Building a superpotential for the Haken exciton potential in four dimensions, one function at a time

In the continuum in four dimensions, H = −½∇² + V(r) in atomic units, with V(r) = −(1 + 0.25(e^(−0.5r) + e^(−r)))/r. Bound the lowest level E with ℓ = 0 and with ℓ = 2 by factorizing H. Errors are relative to the binding energy.

Bounds are rounded outwards (lower ones down, upper ones up). Errors come from the printed numbers, unless stated otherwise.

For ℓ = 0 and any φ(r), let A = d/dr − 3/(2r) + φ. On reduced radial functions H = ½A†A + L, where L = V + ½(φ′ + 3φ/r − φ²), so E ≥ inf L (Barta), as A†A ≥ 0. If the solution of Au = 0 has a finite norm and energy, it gives the upper bound ⟨L⟩. Maximizing inf L is a convex problem. Of 27 candidate terms, each step adds the one that does best and can be rounded and proved in interval arithmetic, with near ties going to the shorter formula. A few of the others, picked by rank, are compared with it, using unrounded and uncertified optima. The tables give each step's bounds, L at a few radii, and the time to round and prove the lower bound. Errors are measured from the middle of the node count's interval.

1. Alone, 1/(10 + r) leaves an error of 6.4%. Using e^(−0.1r) instead would make it 1.3 times as large, and using 1/√r instead would make it 8.4 times as large. With φ = 10.4/(10 + r), L = −1/r + 15.6/(r(10 + r)) − 0.25e^(−0.5r)/r − 59.28/(10 + r)² − 0.25e^(−r)/r ≥ −0.327, tightest at r ≈ 1.6. Here u = r^(3/2) (10 + r)^(−10.4).
2. Adding r/√(100 + r²) removes 73% of the error. That gain would be 95% as large with r/(100 + r²), 83% with r e^(−0.1r) and under 1% with 1/r. With φ = 10/(10 + r) + 0.3r/√(100 + r²), L = −1/r + 0.6/√(100 + r²) + 15/(r(10 + r)) − 0.25e^(−0.5r)/r − 0.045r²/(100 + r²) − 3r/((10 + r)√(100 + r²)) − 55/(10 + r)² − 0.25e^(−r)/r − 0.15r²/(100 + r²)^(3/2) ≥ −0.3127, tightest at r ≈ 2.2. Here u = r^(3/2) (10 + r)⁻¹⁰ exp(−0.3√(100 + r²)).
3. Adding e^(−r) removes 96% of the error. That gain would be 96% as large with 1/(1 + r), 76% with 1/r and 43% with r e^(−0.04r²). With φ = 9.59/(10 + r) + 0.427r/√(100 + r²) + 0.0435e^(−r), φ′ = −9.59/(10 + r)² + 42.7/(100 + r²)^(3/2) − 0.0435e^(−r) and L ≥ −0.3075, tightest at r ≈ 0.89 and 2.9.
4. Adding e^(−0.1r) removes 92% of the error. That gain would be 99.9% as large with r e^(−0.1r). With φ = 14.3/(10 + r) + 0.3585r/√(100 + r²) + 0.03123e^(−r) − 0.460857e^(−0.1r), φ′ = −14.3/(10 + r)² + 35.85/(100 + r²)^(3/2) − 0.03123e^(−r) + 0.0460857e^(−0.1r) and L ≥ −0.307296, tightest at r ≈ 0.71, 2.0 and 4.5.

A validated node count gives −0.307278563 < E < −0.307278562.
step | lower | error | upper | error | L(0.4) | L(1.1) | L(2.1) | L(3.5) | L(7) | time
1 | −0.327 | 6.4% | −0.3047 | 0.84% | −0.229 | −0.319 | −0.323 | −0.295 | −0.218 | 10 ms
2 | −0.3127 | 1.8% | −0.307190 | 0.029% | −0.2851 | −0.3044 | −0.3125 | −0.3078 | −0.2791 | 30 ms
3 | −0.3075 | 0.072% | −0.3072772 | 0.00044% | −0.30583 | −0.30745 | −0.30741 | −0.30742 | −0.30274 | 60 ms
4 | −0.307296 | 0.0057% | −0.307278521 | 0.000014% | −0.307178 | −0.307285 | −0.307295 | −0.307280 | −0.306663 | 80 ms

Refitting without one term multiplies the final unrounded error by 38 (1/(10 + r)), 230 (r/√(100 + r²)), 99 (e^(−r)) and 13 (e^(−0.1r)). At step 4 the dual optimum (uncertified), the lowest-energy distribution that these terms can't rule out, puts probabilities 0.158, 0.651 and 0.191 at r ≈ 0.689, 2.03 and 4.51. Its ⟨r⟩ ≈ 2.29 and ⟨V⟩ ≈ −0.703 compare with the true 2.29 and −0.702.

For ℓ = 2, L = V + ½(φ′ + 7φ/r − φ²).

1. Alone, 1/(20 + r) leaves an error of 11%. Using e^(−0.02r) instead would make it 1.2 times as large, and using 1/√r instead would make it 1.5 times as large. With φ = 9/(20 + r), L = −1/r + 31.5/(r(20 + r)) − 0.25e^(−0.5r)/r − 45/(20 + r)² − 0.25e^(−r)/r ≥ −0.0455, tightest at r ≈ 11. Here u = r^(7/2) (20 + r)⁻⁹.
2. Adding r e^(−0.2r) removes 84% of the error. That gain would be 93% as large with r/(25 + r²). With φ = 12.3/(20 + r) − 0.085r e^(−0.2r), L = −1/r − 0.34e^(−0.2r) + 0.0085r e^(−0.2r) − 0.0036125r²e^(−0.4r) + 43.05/(r(20 + r)) − 0.25e^(−0.5r)/r + 1.0455r e^(−0.2r)/(20 + r) − 81.795/(20 + r)² − 0.25e^(−r)/r ≥ −0.0418, tightest at r ≈ 8.0 and 16. Here u = r^(7/2) (20 + r)^(−12.3) exp(−2.125e^(−0.2r) − 0.425r e^(−0.2r)).
3. Adding r/√(2500 + r²) removes 70% of the error. That gain would be 99% as large with r/(2500 + r²). With φ = 8.6/(20 + r) − 0.027r e^(−0.2r) + 0.225r/√(2500 + r²), φ′ = −8.6/(20 + r)² + 0.0054(r − 5)e^(−0.2r) + 562.5/(2500 + r²)^(3/2) and L ≥ −0.04131, tightest at r ≈ 9.9 and 19.

A validated node count gives −0.04109727 < E < −0.04109726.
step | lower | error | upper | error | L(4) | L(8.9) | L(13) | L(19) | L(30) | time
1 | −0.0455 | 11% | −0.0391 | 4.9% | −0.0096 | −0.0441 | −0.0448 | −0.0397 | −0.0303 | 9 ms
2 | −0.0418 | 1.7% | −0.041000 | 0.24% | −0.02404 | −0.04167 | −0.04154 | −0.04156 | −0.03603 | 20 ms
3 | −0.04131 | 0.52% | −0.0410891 | 0.020% | −0.03298 | −0.04127 | −0.04125 | −0.04130 | −0.04096 | 50 ms

At step 3 the dual optimum (uncertified), the lowest-energy distribution that these terms can't rule out, puts probabilities 0.62 and 0.38 at r ≈ 9.46 and 20.7. Its ⟨r⟩ ≈ 13.7 and ⟨V⟩ ≈ −0.0840 compare with the true 13.8 and −0.0832.

These factorizations alone put the excitation energy between 0.26596 and 0.26621.